Quantum Max Cut on a graph with 11 vertices and 20 edges

On 11 qubits, hᵢⱼ = (1 − SWAPᵢⱼ)/2 projects on a singlet. Bound the top eigenvalue λ of Σ hᵢⱼ over the 20 edges 1–2, 1–5, 1–7, 2–3, 2–9, 3–4, 3–7, 4–5, 4–9, 5–6, 5–8, 6–7, 6–9, 7–8, 7–10, 7–11, 8–9, 9–10, 9–11, 10–11.

Bounds are rounded outwards (lower ones down, upper ones up). Percentages come from the printed bounds, and the share of λ that the matching achieves is rounded down.

Any state's score bounds λ from below. A maximum cut, {1,3,4,6,8,10,11} | {2,5,7,9}, misses 2–9, 3–4, 10–11, and scores 17/2 as a product state. Singlets on the matching 2–9, 3–4, 5–8, 6–7, 10–11 leave 1/4 on the other edges, and score 5 + 15/4 = 8.75.

From above, a star of d edges has Σh ≤ (d+1)/2, so the positive parts of 2⟨h⟩ − 1 form a fractional matching. Its dual, yᵢ + yⱼ ≥ 1 with y = 1/2 on every vertex, gives λ ≤ (20 + 5.5)/2 = 12.75.

Squares of Hermitian operators are nonnegative, and expand by h² = h and {hᵢⱼ, hᵢₖ} = (hᵢⱼ + hᵢₖ − hⱼₖ)/2. Images are under the 8 symmetries generated by (10 11), (1 4)(2 3)(7 9) and (6 8).
  (5 − 3h₁,₂ − 2(h₁,₅ + h₁,₇))² = 25 − 15h₁,₂ − 11(h₁,₅ + h₁,₇) − 3(h₂,₅ + h₂,₇) − 2h₅,₇, weight 13, 2 images
  (3 − 2h₁,₂ − (h₂,₃ + h₂,₉))² = 9 − 6h₁,₂ − 3.5(h₂,₃ + h₂,₉) − (h₁,₃ + h₁,₉) − 0.5h₃,₉, weight 43, 2 images
  (8 − 5h₁,₂ − 4h₂,₃ − 3h₂,₉)² = 64 − 37.5h₁,₂ − 32h₂,₃ − 25.5h₂,₉ − 10h₁,₃ − 7.5h₁,₉ − 6h₃,₉, weight 6, 2 images
  (9 − 3(h₁,₅ + h₄,₅) − 4(h₅,₆ + h₅,₈))² = 81 − 28.5(h₁,₅ + h₄,₅) − 36(h₅,₆ + h₅,₈) − 4.5h₁,₄ − 6(h₁,₆ + h₁,₈ + h₄,₆ + h₄,₈) − 8h₆,₈, weight 19
  (10 − 3h₁,₇ − 2(h₃,₇ + h₇,₁₀ + h₇,₁₁) − 4(h₆,₇ + h₇,₈))² ≤ 100 − 30h₁,₇ − 21(h₃,₇ + h₇,₁₀ + h₇,₁₁) − 38(h₆,₇ + h₇,₈) − 2h₁₀,₁₁ (non-edges dropped), weight 18, 2 images
  (3 − 2(h₇,₁₀ + h₇,₁₁ + h₁₀,₁₁))² = 9 − 6(h₇,₁₀ + h₇,₁₁ + h₁₀,₁₁), weight 51, 2 images
The weighted sum is ≥ 0, with constant 2×13×25 + 2×43×9 + 2×6×64 + 19×81 + 2×18×100 + 2×51×9 = 8249. Dropping non-edges, each coefficient of −h should reach 684:
  1–2, 3–4: 13×15 + 43×6 + 6×37.5 = 678, short by 6 each
  1–5, 4–5: 13×11 + 19×28.5 = 684.5
  1–7, 4–9: 13×11 + 18×30 = 683, short by 1 each
  2–3: 2×43×3.5 + 2×6×32 = 685
  2–9, 3–7: 43×3.5 + 6×25.5 + 18×21 = 681.5, short by 2.5 each
  5–6, 5–8: 19×36 = 684
  6–7, 6–9, 7–8, 8–9: 18×38 = 684
  7–10, 7–11, 9–10, 9–11: 18×21 + 51×6 = 684
  10–11: 2×18×2 + 2×51×6 = 684
Since h ≤ 1, λ ≤ (8249 + 19)/684 < 12.0878.

Diagonalization certifies 10.79423 ≤ λ ≤ 10.79424. Measured from the lower end, the stars are 18% off and these squares 12%. At level k of a hierarchy, a semidefinite program finds the best sum of squares of degree-k polynomials in Paulis or swaps:
  Pauli level 1 (23 moments): λ ≤ 16.2018, 50% off
  swap level 1 (287 moments): λ ≤ 11.0382, 2.3% off
  Pauli level 2 (287 moments, 0.2 s): λ ≤ 10.8915, 0.90% off
  swap level 1 plus products of two edges (1160 moments, 2 s): λ ≤ 10.79424, <0.001% off

Uncertified ⟨h⟩ at swap level 1 (in brackets, the top eigenstate), for one edge of each symmetry class: 0.66 (0.47) on 1–2, 0.50 (0.55) on 1–5, 0.60 (0.71) on 1–7, 0.72 (0.84) on 2–3, 0.43 (0.46) on 2–9, 0.67 (0.64) on 5–6, 0.59 (0.57) on 6–7, 0.39 (0.25) on 7–10, 0.68 (1.00) on 10–11. The relaxation puts 12.118 on the 36 pairs within {1…9}, where a total spin ≥ 1/2 allows (9 − 1)(9 + 3)/8 = 12. That constraint alone gives 11.0299, closing 3% of the gap.

Total spin 11/2 scores 0. For each lower total spin S, the top eigenvalue, and its bound from swap level 1 with ⟨hS²⟩ = S(S+1)⟨h⟩ imposed:
  S = 9/2, irrep [10,1], dimension 11 − 1 = 10: x/2 ≈ 3.994, where x⁴ − 18x³ + 110x² − 266x + 209 = 0; bound 3.995
  S = 7/2, irrep [9,2], dimension 55 − 11 = 44: 7.292; bound 7.337
  S = 5/2, irrep [8,3], dimension 165 − 55 = 110: 9.537; bound 9.613
  S = 3/2, irrep [7,4], dimension 330 − 165 = 165: 10.690; bound 10.838
  S = 1/2, irrep [6,5], dimension 462 − 330 = 132: 10.794; bound 10.986
Only S = 1/2 and 3/2 have bounds reaching λ.

By the printed squares alone, the matching achieves 8.75/12.0878 ≥ 72.3% of λ.